Casimir bounds for Cu₆Fe₄ as a tetrahedron with a bridging site beside each edge

Sites 1, 2, 3, 4 are Fe³⁺ (s = 5/2); sites 5…10 are Cu²⁺ (s = 1/2). H = Σ J Sᵢ·Sⱼ over 18 bonds (model values, cm⁻¹):
J = 20 on 1–2, 1–3, 1–4, 1–5, 1–6, 1–7, 2–3, 2–4, 2–5, 2–8, 2–9, 3–4, 3–6, 3–8, 3–10, 4–7, 4–9, 4–10
Bound E₀, the lowest of its 82,944 energies, by splitting H into solvable pieces.

Bounds, including those in the coupled state's steps, are rounded outwards (lower ones down, upper ones up). Gaps, the slack and its shares come from the printed numbers.

If H is a sum of pieces, E₀ is at least the sum of their lowest eigenvalues. S(A) sums the spins on the sites A, so S(A)² = Σ s(s+1) + 2Σ Sᵢ·Sⱼ. Two such spins of sizes a and b, coupled to c (written a ⊗ b → c), have S(A)·S(B) = [c(c+1) − a(a+1) − b(b+1)]/2. Images are under the 24 symmetries generated by (3 4)(6 7)(8 9), (2 3)(5 6)(9 10) and (1 2)(6 8)(7 9).

Minimizing each bond, E₀ ≥ −6×20×(5/2)×(5/2 + 1) − 12×20×(1/2)×(5/2 + 1) = −1470. That would need S₁·S(2…7) = −3×8.75 − 3×1.75 = −31.5, below its minimum −25.

A star is a site with some of its neighbours. A linear program shares the couplings among stars:
  10 S₁·S(2…7) ≥ −10×(5/2)×(9 + 1) = −250; likewise S₂·S(1,3,4,5,8,9), S₃·S(1,2,4,6,8,10) and S₄·S(1,2,3,7,9,10)
  10 S₅·S(1,2) ≥ −10×(1/2)×(5 + 1) = −30; likewise S₆·S(1,3), S₇·S(1,4), S₈·S(2,3), S₉·S(2,4) and S₁₀·S(3,4)
Pairs in several pieces get their full J: 2×10 = 20 on 1–2, 1–5 (and pairs equivalent by symmetry). So E₀ ≥ −4×250 − 6×30 = −1180. No weights do better: ⟨Sᵢ·Sⱼ⟩ = −41/6 on 1–2, 1–3, 1–4, 2–3, 2–4, 3–4; −1.5 on 1–5, 1–6, 1–7, 2–5, 2–8, 2–9, 3–6, 3–8, 3–10, 4–7, 4–9, 4–10 obeys all such inequalities at this energy. But it makes S(1,2,3,4)² = 35 + 2×(−6×41/6) = −47, below its minimum 0.

Adding triangles and tetrahedra:
  10 S(1,2,3,4)² ≥ 0
  20 S₅·S(1,2) ≥ −20×(1/2)×(5 + 1) = −60; likewise S₆·S(1,3), S₇·S(1,4), S₈·S(2,3), S₉·S(2,4) and S₁₀·S(3,4)
Subtract the squares' s(s+1) terms, 40×8.75 = 350. So E₀ ≥ −6×60 − 350 = −710. Bicliques such as S(1,2)·S(3,4,5) gain nothing.

S(A)², S(B)² and S(A)·S(B) commute, so mixed pieces are solvable too, bonded or not:
  2.9 S(1,2)·S(3…9) + 1.85 S(1,2)² + 1.1 S(3…9)² is least at 5 ⊗ 13/2 → 3/2: 2.9×(−37.5) + 1.85×30 + 1.1×48.75 = 0.375 [6 images]
  −0.5 S₅·S(3,4,6,9,10) + 0.05 S(3,4,6,9,10)² is least at 1/2 ⊗ 5/2 → 3: −0.5×1.25 + 0.05×8.75 = −0.1875 [12 images]
  −4 S₅·S(3,4,6,9) + 0.25 S(3,4,6,9)² is least at 1/2 ⊗ 4 → 9/2: −4×2 + 0.25×20 = −3 [12 images]
  −4.6 S₅·S(3,4,10) + 0.35 S(3,4,10)² is least at 1/2 ⊗ 5/2 → 3: −4.6×1.25 + 0.35×8.75 = −2.6875 [6 images]
  4.8 S₅·S(1,2) + 0.3 S(1,2)² is least at 1/2 ⊗ 4 → 7/2: 4.8×(−2.5) + 0.3×20 = −6 [6 images]
Pairs in several pieces get their full J: 3.7 + 4×2.9 + 2.2 + 0.7 + 0.6 + 2×0.5 + 2×0.1 = 20 on 1–2; 4.8 + 3×2.9 + 2×2.2 + 0.7 + 2×0.5 + 4×0.1 = 20 on 1–5; 2×2.9 + 3×2.2 + 2×0.5 + 2×0.1 − 2×0.5 − 2×4 − 4.6 = 0 on 1–8; 4×2.2 + 2×0.1 − 2×0.5 − 2×4 = 0 on 5–6; 4×2.2 + 4×0.5 + 4×0.1 − 4×0.5 − 2×4.6 = 0 on 5–10 (and pairs equivalent by symmetry). Subtract the squares' s(s+1) terms, 50.4×8.75 + 42.9×0.75 = 473.175. So E₀ ≥ 6×0.375 − 12×0.1875 − 12×3 − 6×2.6875 − 6×6 − 473.175 = −561.3.

Any state's mean energy bounds E₀ from above. A collinear state with 3, 4, 5 down frustrates 1–2, 1–6, 1–7, 2–8, 2–9, 3–4 and gives −4×125 − 8×25 + 4×25 + 2×125 = −350. In a coupled state Sᵢ acts as gᵢS(A) (projection theorem), with g = 1 at first. Joining A to B adds the energy K times the product S(A)·S(B), where K = Σ J gᵢgⱼ over the bonds between them:
  Align S(1,9) to 3: g = 1/6 for s = 1/2 and 5/6 for s = 5/2.
  Align S(2,7) to 3: g = 1/6 for s = 1/2 and 5/6 for s = 5/2.
  S₃ with S₆, 5/2 ⊗ 1/2 → 2: product (6 − 8.75 − 0.75)/2 = −1.75, K = 20, energy −35; g scales by (8.75 − 1.75)/6 = 7/6 and −1/6.
  S(3,6) with S₄, 2 ⊗ 5/2 → 5/2: product (8.75 − 6 − 8.75)/2 = −3, K = 20×(7/6) = 70/3, energy −70; g scales by (6 − 3)/8.75 = 12/35 and 23/35.
  S(3,4,6) with S₅, 5/2 ⊗ 1/2 → 3: product (12 − 8.75 − 0.75)/2 = 1.25, K = 0, energy 0; g scales by (8.75 + 1.25)/12 = 5/6 and 1/6.
  S(2,7) with S₈, 3 ⊗ 1/2 → 5/2: product (8.75 − 12 − 0.75)/2 = −2, K = 20×(5/6) = 50/3, energy −100/3; g scales by (12 − 2)/8.75 = 8/7 and −1/7.
  S(1,9) with S(2,7,8), 3 ⊗ 5/2 → 5/2: product (8.75 − 12 − 8.75)/2 = −6, K = 20×(5/6)×(20/21) + 20×(4/21)×(5/6) + 20×(1/6)×(20/21) = 200/9, energy −400/3; g scales by (12 − 6)/8.75 = 24/35 and 11/35.
  S(3,4,5,6) with S₁₀, 3 ⊗ 1/2 → 5/2: product (8.75 − 12 − 0.75)/2 = −2, K = 20×(1/3) + 20×(23/42) = 370/21, energy −740/21; g scales by (12 − 2)/8.75 = 8/7 and −1/7.
  S(1,2,7,8,9) with S(3,4,5,6,10), 5/2 ⊗ 5/2 → 0: product (0 − 8.75 − 8.75)/2 = −8.75, K > 22.0663, energy < −193.080.
So E₀ ≤ −35 − 70 − 100/3 − 400/3 − 740/21 − 193.080 < −499.98, with S = 0.

method | certified E₀ | relative gap to −545.68
18 bonds | ≥ −1470.00 | 169%
+ 234 stars | ≥ −1180.00 | 116%
+ 11 triangles and tetrahedra | ≥ −710.00 | 30%
+ 21 bicliques | ≥ −710.00 | 30%
42 pieces as above | ≥ −561.30 | 2.9%
SDP, ⟨O†O⟩ ≥ 0 for O linear in the spins (5 moments, <0.1 s) | ≥ −704.97 | 29%
SDP, O quadratic (52 moments, <0.1 s) | ≥ −554.94 | 1.7%
collinear | ≤ −350.00 | 36%
coupled | ≤ −499.98 | 8.4%
matrix-product state (42 multiplets kept, S = 0, 0.6 s) | ≤ −545.68 | 0

Uncertified ⟨Sᵢ·Sⱼ⟩, averaged over images, in the matrix-product state (coupled state in brackets): −2.67 (−2.66) on 1–2, −0.94 (−0.76) on 1–5. The last split's slack, −545.68 + 561.3 = 15.62, divides among its pieces by how far their means in that state (from unrounded correlations) exceed their minima:
piece | mean | minimum | share with images
−4 S₅·S(3,4,6,9) + 0.25 S(3,4,6,9)² | −2.48 | −3 | 40%
−4.6 S₅·S(3,4,10) + 0.35 S(3,4,10)² | −2.02 | −2.6875 | 26%
4.8 S₅·S(1,2) + 0.3 S(1,2)² | −5.35 | −6 | 25%
−0.5 S₅·S(3,4,6,9,10) + 0.05 S(3,4,6,9,10)² | −0.107 | −0.1875 | 6%
2.9 S(1,2)·S(3…9) + 1.85 S(1,2)² + 1.1 S(3…9)² | 0.463 | 0.375 | 3%